A sum of squares for the Hubbard model on a strip of three triangles

The operator cᵢσ removes an electron of spin σ, with nᵢσ = c†ᵢσcᵢσ and nᵢ = nᵢ↑ + nᵢ↓. Summing over both spins, over all sites and over the bonds 1–2, 1–3, 2–3, 2–4, 3–4, 3–5, 4–5, H = −Σ t(c†ᵢσcⱼσ + h.c.) + Σ U nᵢ↑nᵢ↓. There are N particles. Enclose the lowest eigenvalue E₀ for
  (a) t = −1; U = 8; N = 2
  (b) t = −2 on 2–4, −1 on 1–2, 4–5 and 1 elsewhere; U = 4; N = 2

Bounds are rounded outwards (lower ones down, upper ones up). Unless stated otherwise, percentages come from the rounded numbers as printed.

(a) The aim is to write the energy as a constant plus squares A†A, whose means cannot be negative. H is unchanged by complex conjugation, ↑ ↔ ↓ and the site permutation (1 5)(2 4). Average the ground state over the group that these generate, and write ≃ between operators that then have equal means. Then H ≃ 8c†₁↑c₂↑ + 8c†₁↑c₃↑ + 8c†₂↑c₃↑ + 4c†₂↑c₄↑ + 16n₁↑n₁↓ + 16n₂↑n₂↓ + 8n₃↑n₃↓. Take
  A₁ = 2c₃↑ + 2c₄↑ + 3c₅↑
    A₁†A₁ = 4n₃↑ + 4n₄↑ + 9n₅↑ + (4c†₃↑c₄↑ + 6c†₃↑c₅↑ + 6c†₄↑c₅↑ + h.c.) ≃ 9n₁↑ + 4n₂↑ + 4n₃↑ + 12c†₁↑c₂↑ + 12c†₁↑c₃↑ + 8c†₂↑c₃↑
  A₂ = 8n₂↑ + n₃↑ + 3c†₂↑c₃↑ + 8c†₂↑c₄↑ + 3c†₄↑c₃↑ (a G condition, as squares of one-body operators are called)
    A₂†A₂ = 64n₂↑ + 19n₃↑ + 64n₄↑ + 7n₂↑n₃↑ − 64n₂↑n₄↑ − 9n₃↑n₄↑ + (24c†₂↑c₃↑ + 64c†₂↑c₄↑ + 24c†₃↑c₄↑ − n₃↑c†₂↑c₄↑ + h.c.) ≃ 128n₂↑ + 19n₃↑ + 96c†₂↑c₃↑ + 128c†₂↑c₄↑ − 2n₂↑n₃↑ − 64n₂↑n₄↑ − 2n₃↑c†₂↑c₄↑
  (Σn − 2) ≃ −2 + 4n₁↑ + 4n₂↑ + 2n₃↑, whose mean is 0
Let W = 24A₁†A₁ + A₂†A₂ − 56(Σn − 2), and compare it with the energy term by term:
operator | coefficient in W | in 36H
c†₁↑c₂↑ | 24·12 = 288 | 288
c†₁↑c₃↑ | 24·12 = 288 | 288
c†₂↑c₃↑ | 24·8 + 96 = 288 | 288
c†₂↑c₄↑ | 128 | 144
n₁↑n₁↓ | 0 | 576
n₂↑n₂↓ | 0 | 576
n₃↑n₃↓ | 0 | 288
n₃↑ | 24·4 + 19 − 56·2 = 3 | 0
n₂↑ | 24·4 + 128 − 56·4 = 0 | 0
n₁↑ | 24·9 − 56·4 = −8 | 0
n₂↑n₃↑ | −2 | 0
n₃↑c†₂↑c₄↑ | −2 | 0
n₂↑n₄↑ | −64 | 0
1 | −56·(−2) = 112 | 0
So 36H ≃ W − 112 + 8n₁↑ − 3n₃↑ + 16c†₂↑c₄↑ + 576n₁↑n₁↓ + 576n₂↑n₂↓ + 2n₂↑n₃↑ + 64n₂↑n₄↑ + 288n₃↑n₃↓ + 2n₃↑c†₂↑c₄↑. As ⟨W⟩ ≥ 0 and products of n's have means in [0, 1] and the other terms in [−½, ½], E₀ ≥ (−112 − 3 − 8 − 1)/36 = −31/9 ≥ −3.4445.

For an upper bound, take the product (unnormalized; a ket lists its sites' occupations 0, ↑, ↓ or 2, and its own creation operators stand in the order of those sites, ↑ before ↓):
  2|↑↓00⟩ − 2|↑0↓0⟩ + 2|↓↑00⟩ − 2|↓0↑0⟩ + 3|0↑↓0⟩ − 2|0↑0↓⟩ + 3|0↓↑0⟩ − 2|0↓0↑⟩ + 2|00↑↓⟩ + 2|00↓↑⟩ on sites 1, 2, 3 and 4, with ⟨c†₁↑c₂↑⟩ = ⟨c†₁↓c₂↓⟩ = ⟨c†₁↑c₃↑⟩ = ⟨c†₁↓c₃↓⟩ = ⟨c†₂↑c₄↑⟩ = ⟨c†₂↓c₄↓⟩ = ⟨c†₃↑c₄↑⟩ = ⟨c†₃↓c₄↓⟩ = −3/25, ⟨c†₂↑c₃↑⟩ = ⟨c†₂↓c₃↓⟩ = −4/25, ⟨n₁↑n₁↓⟩ = ⟨n₂↑n₂↓⟩ = ⟨n₃↑n₃↓⟩ = ⟨n₄↑n₄↓⟩ = 0
  |0⟩ on site 5
The blocks are created one after another. Between two of them, hopping has mean 0, and densities are independent. This gives 16·(−3/25) + 4·(−4/25) = −64/25 from the hopping and 0 from the interaction. So ⟨H⟩ = −2.56.

Hence −3.4445 ≤ E₀ ≤ −2.56, a gap of 35% of the energy that the trial state gains by hopping (2.56). Numerically (uncertified) E₀ ≈ −3.0909, so the upper bound has 60% of the slack. Of the unrounded lower bound's slack in the ground state, in shares rounded to add up, the squares in turn hold 1%, 19%, and the leftover terms 80%, on average over the degenerate ground states.

(b) Average as before. Then H ≃ 8c†₁↑c₂↑ − 8c†₁↑c₃↑ − 8c†₂↑c₃↑ + 8c†₂↑c₄↑ + 8n₁↑n₁↓ + 8n₂↑n₂↓ + 4n₃↑n₃↓. Take
  A₁ = c₂↑ − 4c₃↑ + 4c₄↑ + 5c₅↑
    A₁†A₁ = n₂↑ + 16n₃↑ + 16n₄↑ + 25n₅↑ − (4c†₂↑c₃↑ − 4c†₂↑c₄↑ − 5c†₂↑c₅↑ + 16c†₃↑c₄↑ + 20c†₃↑c₅↑ − 20c†₄↑c₅↑ + h.c.) ≃ 25n₁↑ + 17n₂↑ + 16n₃↑ + 40c†₁↑c₂↑ − 40c†₁↑c₃↑ + 10c†₁↑c₄↑ − 40c†₂↑c₃↑ + 8c†₂↑c₄↑
  A₂ = 8c₁↑ − 5c₄↑
    A₂†A₂ = 64n₁↑ + 25n₄↑ − (40c†₁↑c₄↑ + h.c.) ≃ 64n₁↑ + 25n₂↑ − 80c†₁↑c₄↑
  A₃ = 6 − 11n₄↑ + 5c†₂↑c₄↑ + 6c†₂↓c₄↓ − 5c†₄↑c₂↑ + 6c†₄↓c₂↓ + 12n₂↑n₂↓
    A₃†A₃ = 36 + 25n₂↑ + 36n₂↓ + 14n₄↑ + 36n₄↓ + 288n₂↑n₂↓ − 50n₂↑n₄↑ − 72n₂↓n₄↓ − 264n₂↑n₂↓n₄↑ + (55c†₂↑c₄↑ + 72c†₂↓c₄↓ + 72n₂↑c†₂↓c₄↓ + 60n₂↓c†₂↑c₄↑ − 132n₄↑c†₂↓c₄↓ + h.c.) ≃ 36 + 111n₂↑ + 254c†₂↑c₄↑ + 288n₂↑n₂↓ − 122n₂↑n₄↑ − 264n₂↑n₂↓n₄↑
  (Σn − 2) ≃ −2 + 4n₁↑ + 4n₂↑ + 2n₃↑, whose mean is 0
Let W = 8A₁†A₁ + A₂†A₂ + A₃†A₃ − 68(Σn − 2):
operator | in W | in 40H
c†₁↑c₂↑ | 8·40 = 320 | 320
c†₁↑c₃↑ | 8·(−40) = −320 | −320
c†₂↑c₃↑ | 8·(−40) = −320 | −320
c†₂↑c₄↑ | 8·8 + 254 = 318 | 320
n₁↑n₁↓ | 0 | 320
n₂↑n₂↓ | 288 | 320
n₃↑n₃↓ | 0 | 160
n₂↑ | 8·17 + 25 + 111 − 68·4 = 0 | 0
c†₁↑c₄↑ | 8·10 − 80 = 0 | 0
n₃↑ | 8·16 − 68·2 = −8 | 0
n₁↑ | 8·25 + 64 − 68·4 = −8 | 0
n₂↑n₂↓n₄↑ | −264 | 0
n₂↑n₄↑ | −122 | 0
1 | 36 − 68·(−2) = 172 | 0
So 40H ≃ W − 172 + 8n₁↑ + 8n₃↑ + 2c†₂↑c₄↑ + 320n₁↑n₁↓ + 32n₂↑n₂↓ + 122n₂↑n₄↑ + 160n₃↑n₃↓ + 264n₂↑n₂↓n₄↑. Thus E₀ ≥ (−172 − 1)/40 = −4.325.

For an upper bound, take the product:
  |0⟩ on site 1
  2|2000⟩ + 2|↑↓00⟩ − 3|↑0↓0⟩ + 3|↑00↓⟩ − 2|↓↑00⟩ + 3|↓0↑0⟩ − 3|↓00↑⟩ − 2|0↑↓0⟩ + 2|0↓↑0⟩ + 2|0020⟩ − 3|00↑↓⟩ + 3|00↓↑⟩ on sites 2, 3, 4 and 5, with ⟨c†₂↑c₃↑⟩ = ⟨c†₂↓c₃↓⟩ = 5/39, ⟨c†₂↑c₄↑⟩ = ⟨c†₂↓c₄↓⟩ = −25/78, ⟨c†₃↑c₄↑⟩ = ⟨c†₃↓c₄↓⟩ = −5/39, ⟨c†₃↑c₅↑⟩ = ⟨c†₃↓c₅↓⟩ = 2/13, ⟨c†₄↑c₅↑⟩ = ⟨c†₄↓c₅↓⟩ = −5/26, ⟨n₂↑n₂↓⟩ = ⟨n₄↑n₄↓⟩ = 2/39, ⟨n₃↑n₃↓⟩ = ⟨n₅↑n₅↓⟩ = 0
This gives −4·(5/39) + 8·(−25/78) − 4·(−5/39) − 4·(2/13) + 4·(−5/26) = −154/39 from the hopping and 8·(2/39) = 16/39 from the interaction. So ⟨H⟩ = −46/13 ≤ −3.5384.

Hence −4.325 ≤ E₀ ≤ −3.5384, a gap of 20% of the energy that the trial state gains by hopping (3.949). Numerically E₀ ≈ −3.8637, so the lower bound has 59% of the slack. The squares hold 10%, 32%, 34%, and the leftover terms 24%, on average over the degenerate ground states.